Beyond T2 with three-electron density matrices: methyl azide (CH₃NNN) with C–N1 at 2.9 Å, (6e, 6o)

The model geometry is Cs, with these bond lengths in Å: C–N1 1.43; N1–N2 1.22; N2–N3 1.13; C–H1, C–H2 1.10; C–H3 1.09. Angles: N1–N2–N3 180°, N2–N1–C 122°, H3–C–N1 108°, H1–C–N1 112°. Dihedrals: H1–C–N1–N2 −61°, N2–N1–C–H3 180°. From there C–N1 is set to 2.9 Å, the pieces moving rigidly. H is the Coulomb Hamiltonian of 6 electrons in the 6 natural orbitals of a ¹A′ CASSCF/cc-pVDZ solution, with 12 inner orbitals (10 a′, 2 a″) kept full. This finite model is defined by its integrals in double precision, and its lower bounds say nothing about the continuum.

Orbitals (Cs labels; main atomic weights):
1 (a′): π(N–N); N2 2p 60%, N3 2p 28%
2 (a″): mixed; N3 2p 57%, N1 2p 37%
3 (a′): σ(C–N1); C 2p 41%, N1 2p 35%
4 (a′): σ*(C–N1); C 2p 44%, N1 2p 30%
5 (a″): π*(N–N); N2 2p 39%, N3 2p 34%
6 (a′): π*(N–N); N2 2p 40%, N3 2p 38%

The determinant Φ with occupations |222000⟩ lies at −202.6577 hartree. E is H's lowest singlet eigenvalue, in millihartree (mEh) from there, and −E will be called the correlation energy. How much of the gap that the two-electron conditions leave do the four three-electron conditions close, and which of them matter?

Energy bounds are rounded outwards (lower ones down, upper ones up). The gaps and percentages that follow come from the printed numbers, except the last sentence's shares, which are rounded to add up to 100%.

⟨H⟩ is linear in the one- and two-electron density matrices (the moments), so its minimum under conditions that every state obeys is a lower bound, here certified in interval arithmetic. The minimizing moments are called the optimum. With annihilators a, occupations n = a†a and their total N, ⟨B†B⟩ ≥ 0 for any linear combination B of monomials aa (D), a†a† (Q) or a†a (G). For aaa (T1) or a†aa (T2), the three-electron terms cancel in ⟨B†B + BB†⟩ ≥ 0. The moments are spin-invariant, and obey the sum rules ⟨X(N − 6)⟩ = ⟨XS_z⟩ = 0 for X = 1 or a†a.

Full CI (95 ¹A′ functions) gives a state Ψ with the leading weights |222000⟩ 0.607, |220200⟩ 0.309, |121101⟩ 0.021, |202020⟩ 0.015, |211011⟩ 0.0082, |200220⟩ 0.0077. Ψ proves E ≤ −224.9550 and is numerically exact, so a lower bound's gap to that is its own slack. With two-electron moments alone:
conditions | E ≥ | gap | gap over −E | seconds
DQG | −241.00 | 16.045 | 7.1% | 0.08
DQG+T1 | −229.88 | 4.925 | 2.2% | 0.2
DQG+T1+T2 | −226.389 | 1.434 | 0.64% | 0.7

T1 and T2 each ask only that a sum of two squares be positive. With three-electron moments as further unknowns, each square can be held positive alone: ⟨B†B⟩ ≥ 0 for B of type aaa (D3) and a†a†a† (Q3), which add up to T1, and a†aa (E3) and a†a†a (F3), which add up to T2. The sum rules, now also with X = a†a†aa, tie the 20 electron triples to the 15 pairs. The unknowns grow from 204 to 1,579, and the new conditions are matrices of these sizes, by spatial symmetry.
operators | a′ | a″
D3, Q3, spin 1/2 | 36 | 34
D3, Q3, spin 3/2 | 8 | 12
E3, F3, spin 1/2 | 112 | 104
E3, F3, spin 3/2 | 44 | 46

Each line below adds some of them to DQG+T1+T2. An eigenvalue is the least value of a condition's mean square over B with coefficients of norm 1, and the last column has those below −10⁻⁵ of the conditions left out, at the optimum found. That optimum is uncertified. Its three-electron moments do not enter ⟨H⟩ and need not be unique, so one violated inequality can sometimes be mended at no cost, even where the whole condition cannot.
added | E ≥ | gap over −E | share of the DQG+T1+T2 gap closed | seconds | eigenvalues
D3 and Q3 | −226.376 | 0.63% | 0.9% | 5.4 | E3 −0.010, F3 −0.011
E3 | −225.179 | 0.10% | 84% | 6.9 | D3 −0.00011, Q3 −0.00081, F3 −0.0014
F3 | −225.276 | 0.14% | 78% | 7.4 | D3 −0.00047, Q3 −0.00008, E3 −0.0012
E3 and F3 | −225.0126 | 0.026% | 96% | 9.7 | D3 −0.00003, Q3 −0.00002
all four | −225.0083 | 0.024% | 96% | 11 | –

With D3 and Q3, the optimum violates F3, for example on orbitals 1 [π(N–N)], 2 [mixed], 3 [σ(C–N1)], 4 [σ*(C–N1)] and 5, 6 [π*(N–N)]. Take B₁ = a†₃↑a†₅↑a₃↓, B₂ = a†₄↑a†₅↑a₄↓ and B₃ = a†₁↑a†₂↑a₆↓.
rounded mean of | Ψ | optimum
B₁†B₁ = (1−n₃↑)n₃↓(1−n₅↑) = n₃↓ − n₃↑n₃↓ − n₃↓n₅↑ + n₃↑n₃↓n₅↑ | 0.0136 | 0.0136
B₂†B₂ = (1−n₄↑)n₄↓(1−n₅↑) | 0.0128 | 0.0127
B₃†B₃ = (1−n₁↑)(1−n₂↑)n₆↓ | 0.0016 | 0.0013
B₁†B₂ = (1−n₅↑)a†₃↓a†₄↑a₄↓a₃↑ | 0.0034 | 0.0034
B₁†B₃ = a†₃↓a₅↑a₃↑a†₁↑a†₂↑a₆↓ = a†₁↑a†₂↑a†₃↓a₆↓a₅↑a₃↑ | −0.0003 | −0.0033
B₂†B₃ = a†₄↓a₅↑a₄↑a†₁↑a†₂↑a₆↓ = a†₁↑a†₂↑a†₄↓a₆↓a₅↑a₄↑ | 0.0001 | 0.0032
For B = B₁ − B₂ + 3B₃, the last column gives ⟨B†B⟩ = 0.0136 + 0.0127 + 9×0.0013 − 2×0.0034 − 6×0.0033 − 6×0.0032 = −0.0078, against 0.0316 in Ψ. T2 lets this pass, because the optimum's ⟨BB†⟩ is about 8.4, which makes up for it. Imposing this 3×3 block alone gains next to nothing.

The optima can be compared with Ψ. In this selection, n with no arrow counts both spins, and S is an orbital's spin.
rounded mean of | Ψ | all four | DQG+T1+T2 | DQG
n₁ | 1.939 | 1.939 | 1.937 | 1.928
n₂ | 1.924 | 1.923 | 1.920 | 1.889
n₃ | 1.311 | 1.311 | 1.310 | 1.318
n₄ | 0.684 | 0.684 | 0.686 | 0.696
n₅ | 0.076 | 0.076 | 0.080 | 0.091
n₆ | 0.066 | 0.066 | 0.068 | 0.077
a†₄↑a†₄↓a₃↓a₃↑ | −0.452 | −0.452 | −0.452 | −0.446
a†₅↑a†₅↓a₂↓a₂↑ | −0.154 | −0.155 | −0.156 | −0.154
a†₆↑a†₆↓a₁↓a₁↑ | −0.106 | −0.106 | −0.108 | −0.158
S₃·S₆ | −0.017 | −0.017 | −0.017 | −0.011
S₂·S₅ | −0.016 | −0.016 | −0.016 | −0.023

So −225.0083 ≤ E ≤ −224.9550. The three-electron conditions divide the gap by about 1.434/0.0533 = 27, for 16 times the run time. What is left is the sum of the certificate's squares in Ψ. In the one found, before rounding, E3 holds 49%, F3 holds 43%, D3 holds 4% and Q3 holds 4%.